Josephson array at offset charge 2/5 on the diamond lattice: moment bootstrap

On the infinite diamond lattice, each site has a phase θ and an integer charge n = −i∂/∂θ. A site has 4 neighbours. With ν = n − 2/5 and θ_ij = θ_i − θ_j,
H = ½ Σ ν_i² − 0.2 Σ_⟨ij⟩ cos θ_ij.
Bound the ground-state energy per site, e.

Bounds and proved ranges are rounded outwards (lower ends down, upper ends up). Gaps come from the rounded bounds.

A first lower bound is an uncertainty relation. Let C + iS = 0.2 Σ_j exp i(θ − θ_j) around a site, so that C² + S² ≤ 0.64. For A = ν − i(0.6)S, A†A ≥ 0 reads ν² ≥ 0.6C − 0.36S². A site's energy is at least ½ν² − ½C ≥ 0.18C² − 0.2C − 0.1152, so e ≥ −0.171. Using instead ν² ≥ 0.16 and C ≤ 0.8 gives −0.32.

Trial states give the upper bounds −0.0190 from a mean-field product with ⟨n⟩ = 0.38 and |⟨exp iθ⟩| = 0.67; −0.0229 from a product of clusters of 4 sites.

The bootstrap works with the moments of a large periodic lattice's ground state, which stays a ground state when averaged over the space group, complex conjugation and the global phase. Let 1 be a neighbour of site 0, with a prime for another such neighbour, and average over the choices. Products are Weyl-ordered. Then
e = ½⟨ν²⟩ − 0.4⟨cos(θ₀ − θ₁)⟩.
Minimizing this under constraints that the ground state obeys gives a lower bound. For any operators O, the matrix ⟨O†O′⟩ is positive (positivity), and ⟨[H, O]⟩ = 0 (stationarity). As no O can lower the energy, the matrix G(O, O′) = ½⟨O†[H, O′] + O′†[H, O]⟩ is positive too (stability). For example,
⟨[H, ν₀ exp i(θ₀ − θ₁)]⟩ = −0.1 − 0.3⟨cos(θ₁ − θ₁′)⟩ − ⟨ν₀ν₁ cos(θ₀ − θ₁)⟩ + ⟨ν₀² cos(θ₀ − θ₁)⟩ + 0.1⟨cos(2θ₀ − 2θ₁)⟩ + 0.3⟨cos(2θ₀ − θ₁ − θ₁′)⟩ = 0
G(exp(iθ), exp(iθ)) = 1/2 + ⟨ν⟩
G(exp(−iθ), exp(−iθ)) = 1/2 − ⟨ν⟩
G(exp i(θ₀ − θ₁), exp i(θ₀ − θ₁)) = 1

The first rung is positivity for the operators 1, ν₀, and ν_j and exp ±iθ_0j for the 4 neighbours j of site 0. Later rungs add stationarity and stability, which grow with the moments in use, and these groups of operators (not counting any that the first rung has):
phases (17 operators): exp iθ within two steps
far (36 operators): ν and exp iθ_ij on bonds with an end within one step
two-step (36 operators): exp iθ_ik for two-step paths ijk that contain site 0
doubles (44 operators): exp 2iθ_ij on bonds at site 0, and exp ±i(θ_ji + θ_jk) for paths ijk that contain site 0
kicks (52 operators): exp iθ_i times 1, ν_i, ν_j or exp iθ_ij, and adjoints, on the same bonds
currents (16 operators): ν_i exp ±iθ_ij there
integers: ⟨O†N(N − 1)O′⟩ is positive for phase factors O, as N = n₀ or n₀ + n_j is a whole number
Each dual certificate is checked in interval arithmetic. Its residual is controlled by a priori bounds from ⟨ν²⟩ ≤ 0.97, which holds because e is at most the energy of n = 0.

Each row keeps the earlier constraints. Where there was a choice, the first column shows the gap that each candidate would leave, and the best was taken. Gaps to −0.0229 are relative to the best trial state's gain over the state n = 0, which is 0.08 + 0.0229 = 0.1029.
gap if added | added | moments | largest matrix | e ≥ | gap | seconds (other candidates excluded)
– | first rung | 10 | 14 | −0.1339 | 108% | 0.02
phases 108%, far 99%, two-step 86%, doubles 76%, kicks 64%, currents 64%, integers 99%, stationarity 108%, stability 108% | kicks | 29 | 26 | −0.0884 | 64% | 0.03
phases 64%, far 63%, two-step 62%, doubles 64%, currents 64%, integers 49%, stationarity 62%, stability 64% | integers | 44 | 26 | −0.0729 | 49% | 0.05
phases 49%, far 47%, two-step 47%, doubles 48%, currents 42%, stationarity 46%, stability 49% | currents | 45 | 30 | −0.0660 | 42% | 0.05
phases 42%, far 35%, two-step 32%, doubles 39%, stationarity 40%, stability 42% | two-step | 120 | 66 | −0.0563 | 32% | 0.1
phases 32%, far 30%, doubles 31%, stationarity 32%, stability 32% | far | 173 | 102 | −0.0535 | 30% | 0.3
phases 30%, doubles 28%, stationarity 28%, stability 30% | stationarity | 173 | 102 | −0.0518 | 28% | 0.2
phases 28%, doubles 27%, stability 28% | doubles | 267 | 146 | −0.0507 | 27% | 0.7
phases 27%, stability 27% | phases | 267 | 146 | −0.0507 | 27% | 0.7
– | stability | 291 | 146 | −0.0507 | 27% | 0.9
The last rung has 19 stationarity equations. Its gap is 46% without integers, 39% without currents, 31% without far, 30% without two-step, 28% without stationarity, 28% without doubles and still 27% without any one of stability, phases or kicks.

Some optimal moments of the first and last rungs follow. They are uncertified, and quantities at an optimum use their unrounded values. Extremizing a moment on the last rung, with the energy held below the best trial state's, proves a range for it. A dash marks a first-rung moment that isn't in e.
moment | first rung | last rung | proved range
⟨ν⟩ | – | −0.04 | −0.24 to 0.22
⟨ν²⟩ | 0.15 | 0.30 | 0.22 to 0.41
⟨cos(θ₀ − θ₁)⟩ | 0.52 | 0.50 | 0.34 to 0.57
⟨ν₀ν₁⟩ | – | −0.06 | −0.15 to 0.06
⟨cos(2θ₀ − 2θ₁)⟩ | – | 0.05 | −0.04 to 0.11
The mean charge ⟨n⟩ = ⟨ν⟩ + 2/5 is strictly between 0 and 1, which excludes a Mott insulator of integer filling. In all, −0.0507 ≤ e ≤ −0.0229.

With kicks, integers, currents, two-step and far added, at other Josephson couplings:
factor | e ≥ | trial state's e | ⟨ν⟩
1/4 | 0.0737 | 0.0776 | −0.41 to −0.10
1/2 | 0.039 | 0.057 | −0.36 to 0.15
2 | −0.284 | −0.231 | −0.34 to 0.33
4 | −0.832 | −0.778 | −0.33 to 0.33